# Anderson's bound from overlapping clusters, with boundary terms: 6 electrons in 5 orbitals of Sc(CH₃)₂⁺

Sc(CH₃)₂⁺, linear at the metal. Bond lengths in Å: Sc–C2, Sc–C6 2.12; C6–H7 1.10. We keep 6 electrons in 5 atom-centred combinations of RHF/def2-SVP orbitals, and freeze the other 32. They are 1 = sp(C6→H7), 2 = s(H7), 3 = sd(Sc→C2), 4 = sp(C2→Sc), 5 = sp(C6→Sc). Only the Coulomb integrals (pp|qq) and the larger exchange integrals (pq|pq) are kept, and the mean field of the others is included in h. Off-diagonal elements of h that are smaller than 40 millihartree are dropped.

H = Σ h_pq E_pq + ½ Σ (pq|rs) (E_pq E_rs − δ_qr E_ps), where E_pq = a†_p↑ a_q↑ + a†_p↓ a_q↓. It is defined by these rounded integrals, in units of 10 millihartree, with h_pq = h_qp and (pq|rs) = (qp|rs) = (rs|pq). Any others are zero.
h11 = −238, h22 = −190, h33 = −181, h44 = −173, h55 = −235, h12 = −39, h15 = −7, h23 = −5, h34 = −19, h35 = −19, h45 = 7
(11|11) = 77, (11|22) = 49, (11|33) = 25, (11|44) = 14, (11|55) = 55, (22|22) = 80, (22|33) = 20, (22|44) = 12, (22|55) = 34, (33|33) = 51, (33|44) = 30, (33|55) = 31, (44|44) = 60, (44|55) = 17, (55|55) = 60
(15|15) = 5

Proved bounds are rounded outwards, and the gaps between them come from the printed numbers. Means, estimates and other approximate numbers below are rounded one at a time, so a list of them can miss its exact total in the last digit, and one that shows as zero may just be small. The bounds and gains that are used to compare choices come from unrounded coefficients, so a proof with rounded ones can differ from them. Choices that are combined are tuned again together, so their gains do not simply add.

The aim is to bound the lowest energy E of 6 electrons from below. If H is a sum of terms H_c on small clusters, and each has the lowest level e_c, then every H_c − e_c is a sum of squares, and E ≥ Σ e_c. Let z1 = E_11 − 1 be the excess of electrons in orbital 1, S1 its spin, T12 = E_12 + E_21 a hop and P12 = (E_12² + E_21²)/2 a pair hop, and so on.

## A trial state

For an upper bound use a Gutzwiller state ψ. Start from the determinant with these molecular orbitals, given as unnormalized combinations of orbitals 1 to 5:
two electrons in each of (47, 50, 1, 0, 1), (−1, 0, 19, 50, −4) and (0, −1, 10, −2, 25)
Expand it in occupations of the original orbitals, and multiply each term by g_p for every doubly occupied p, with g = (1, 0.7, 0.95, 0.65, 0.7).
Summing exactly over its determinants gives ⟨z⟩ ≈ (0.10, −0.09, −0.20, 0.59, 0.60) and E ≤ −894.86.

## Making H short-ranged

Choose a few clusters so that every hop and exchange integral lies in one, preferring those whose couplings are strong and share an orbital: A = {1, 2, 3, 5} and B = {2, 3, 4, 5}. We allow at most three clusters of four orbitals, and stop sooner if an extra one would add little in that respect.
In terms of the z, H has the constant −732.5, the linear terms −59 z1 − 35 z2 − 49.5 z3 − 70 z4 − 70.5 z5, and the repulsion ½ Σ J_pq z_p z_q, with J_pq = (pp|qq) − ½ (pq|pq) for p ≠ q and J_pp = (pp|pp). An exchange integral also contributes (pq|pq)(P_pq − 2 S_p·S_q). The repulsion reaches beyond the clusters, so split it into a part that fits inside them and a long-ranged part W(z) that is a sum of squares when the charges add up to zero. The more is kept inside, the less is lost with W. Tuned numerically for clusters that share each term equally, and rounded, the part inside is
5.2 z1² + 1.4 z2² + 1.1 z3² + 30.7 z4² + 17.5 z5² − 22.8 z1 z2 − 13.4 z1 z3 + 17.7 z1 z5 − 24.1 z2 z3 − 7.7 z2 z4 − 6.4 z2 z5 + 6.4 z3 z4 − 4.6 z3 z5 + 6.3 z4 z5
Exact elimination shows that the rest, W, is nonnegative for charges that add up to zero. So W(z − m) ≥ 0 for m = (0.1, −0.1, −0.2, 0.6, 0.6), which is near ⟨z⟩ and has the same sum as z. Dropping that square leaves W(z) − W(z − m), which has at most a constant and terms that are linear in z. Since Σ z = 1, we can also take a tuned chemical potential μ = −16.4 from every linear term and put it in the constant, which matters because the number of electrons in a cluster is not fixed. Then
H ≥ −750.309 − 21.52 z1 + 8.1 z2 − 7.91 z3 − 53.31 z4 − 40.36 z5 + 5.2 z1² + 1.4 z2² + 1.1 z3² + 30.7 z4² + 17.5 z5² − 22.8 z1 z2 − 13.4 z1 z3 + 17.7 z1 z5 − 24.1 z2 z3 − 7.7 z2 z4 − 6.4 z2 z5 + 6.4 z3 z4 − 4.6 z3 z5 + 6.3 z4 z5 − 39 T12 − 7 T15 − 10 S1·S5 + 5 P15 − 5 T23 − 19 T34 − 19 T35 + 7 T45

## Equal shares

Divide each term about equally among the clusters that contain it:
HA = −21.52 z1 + 4 z2 − 4 z3 − 20.2 z5 + 5.2 z1² + 0.7 z2² + 0.6 z3² + 8.8 z5² − 22.8 z1 z2 − 39 T12 − 13.4 z1 z3 + 17.7 z1 z5 − 7 T15 − 10 S1·S5 + 5 P15 − 12.1 z2 z3 − 2.5 T23 − 3.2 z2 z5 − 2.3 z3 z5 − 9.5 T35
HB = 4.1 z2 − 3.91 z3 − 53.31 z4 − 20.16 z5 + 0.7 z2² + 0.5 z3² + 30.7 z4² + 8.7 z5² − 12 z2 z3 − 2.5 T23 − 7.7 z2 z4 − 3.2 z2 z5 + 6.4 z3 z4 − 19 T34 − 2.3 z3 z5 − 9.5 T35 + 6.3 z4 z5 + 7 T45

| cluster | lowest level, rounded down, with its three best numbers of electrons |
| --- | --- |
| A | −84.94 with 4 (singlet); −84.95 with 5 (doublet); −84.94 with 6 (singlet) |
| B | −62.08 with 4 (singlet); −62.02 with 5 (doublet); −61.96 with 6 (singlet) |

So E ≥ −750.309 − 84.95 − 62.08 = −897.339.

## Where the clusters disagree

The bound can be low because we dropped a square, or because the separate ground states of the clusters fail to fit together into one state of all the electrons. To fit, they must at least agree about the orbitals that they share. We compare seven types of operator on those orbitals: charges, squared charges, products of charges, hops, spin couplings, pair hops and hops times charges, by which we mean (z_p + z_q) T_pq. Here are the means in those ground states, for up to three operators of each type, on which they differ most.

| operator | in each cluster | in ψ |
| --- | --- | --- |
| z2 | −0.09 in A, −0.99 in B | −0.09 |
| z3 | 0.36 in A, −0.37 in B | −0.20 |
| z5 | 0.60 in A, 0.74 in B | 0.60 |
| z2² | 0.42 in A, 0.99 in B | 0.42 |
| z3² | 0.37 in A, 0.53 in B | 0.47 |
| z5² | 0.62 in A, 0.76 in B | 0.65 |
| z2 z3 | −0.07 in A, 0.36 in B | 0.02 |
| T23 | 0.05 in A, 0.13 in B | 0.00 |
| (z2 + z3) T23 | −0.03 in A, −0.10 in B | 0.00 |
| z2 z5 | −0.03 in A, −0.74 in B | −0.06 |
| T25 | −0.27 in A, 0.22 in B | −0.09 |
| z3 z5 | −0.01 in A, −0.43 in B | −0.33 |
| T35 | 0.98 in A, 1.17 in B | 1.36 |
| S3·S5 | −0.01 in A, −0.14 in B | −0.19 |
| P35 | 0.01 in A, 0.13 in B | 0.17 |
| (z3 + z5) T35 | 0.92 in A, 0.24 in B | 0.32 |

Adding x times an operator to one cluster and taking it from another leaves the sum unchanged. To first order it raises the bound by x times the difference of the means, so it should be added where its mean is larger. But that holds only until another level of a cluster becomes its lowest, which can be almost at once, as tuning μ tends to leave two levels nearly tied. So the means are only a guide. Even operators that aren't in H can be moved.

Here is the bound when some types of operator may be moved in the best way, with μ and the split of the repulsion tuned again each time (computed, not proved). With exactly equal shares it is about −897.16, and all the types together would give about −895.14. To find which of them matter, add them one at a time, best first. Stop at four, or once all the rest would gain less than 1 millihartree or 8% of the remaining gap to the upper bound. Besides rounding, two things can make a proof fall short of these bounds: its tuning favours small coefficients, and leaves W a safety margin.

Alone: charges, −896.27; squared charges, −896.54; products of charges, −896.14; hops, −896.40; spin couplings, −896.59; pair hops, −897.11; hops times charges, −897.06. Take the products of charges.

Adding next: charges, −895.90; squared charges, −895.62; hops, −895.44; spin couplings, −895.91; pair hops, −896.11; hops times charges, −895.99. Take the hops.

Adding next: charges, −895.42; squared charges, −895.19; spin couplings, −895.38; pair hops, −895.43; hops times charges, −895.44. Take the squared charges.

## A second bound

Tuned again for that choice, and rounded, the part inside is
22.9 z1² + 21.1 z2² + 11.3 z3² + 31.5 z4² + 11.4 z5² + 14.6 z1 z2 − 4.7 z1 z3 + 18.4 z1 z5 − 13 z2 z3 − 5.4 z2 z4 − 3.4 z2 z5 + 17.4 z3 z4 − 1.7 z3 z5
Exact elimination shows that the new W is also nonnegative for charges that add up to zero. With the same m, and μ = −25.6,
H ≥ −765.173 − 10.8 z1 + 16.54 z2 − 2.73 z3 − 38.86 z4 − 19.25 z5 + 22.9 z1² + 21.1 z2² + 11.3 z3² + 31.5 z4² + 11.4 z5² + 14.6 z1 z2 − 4.7 z1 z3 + 18.4 z1 z5 − 13 z2 z3 − 5.4 z2 z4 − 3.4 z2 z5 + 17.4 z3 z4 − 1.7 z3 z5 − 39 T12 − 7 T15 − 10 S1·S5 + 5 P15 − 5 T23 − 19 T34 − 19 T35 + 7 T45

Letting the products of charges, hops and squared charges move, and rounding, gives
HA = −10.8 z1 + 8.3 z2 − 1.4 z3 − 9.6 z5 + 22.9 z1² + 21 z2² + 0.1 z3² + 3.3 z5² + 14.6 z1 z2 − 39 T12 − 4.7 z1 z3 + 18.4 z1 z5 − 7 T15 − 10 S1·S5 + 5 P15 − 6.5 z2 z3 − 4.7 T23 + 7.2 z2 z5 − 0.9 T25 − 0.9 z3 z5 − 4 T35
HB = 8.24 z2 − 1.33 z3 − 38.86 z4 − 9.65 z5 + 0.1 z2² + 11.2 z3² + 31.5 z4² + 8.1 z5² − 6.5 z2 z3 − 0.3 T23 − 5.4 z2 z4 − 10.6 z2 z5 + 0.9 T25 + 17.4 z3 z4 − 19 T34 − 0.8 z3 z5 − 15 T35 + 7 T45

| cluster | lowest level, rounded down, with its three best numbers of electrons |
| --- | --- |
| A | −74.38 with 4 (singlet); −74.43 with 5 (doublet); −74.53 with 6 (singlet) |
| B | −55.75 with 4 (singlet); −55.72 with 5 (doublet); −55.77 with 6 (singlet) |

So E ≥ −765.173 − 74.53 − 55.77 = −895.473.

The lower bound is at most 0.62 below the upper bound. Evaluating each nonnegative part in ψ shows where that slack lies.

| part | slack |
| --- | --- |
| the dropped square W(z − m) | 0.09 |
| cluster A, above its lowest level | 0.40 |
| cluster B, above its lowest level | 0.12 |
| rounding of the total and of the rows above | 0.01 |

## Result

So, rounding outwards, −895.48 ≤ E ≤ −894.86 is proved for this Hamiltonian. The window is 0.62 wide (about 6.2 millihartree). Diagonalizing in floating point gives E ≈ −895.13, which isn't part of the proof.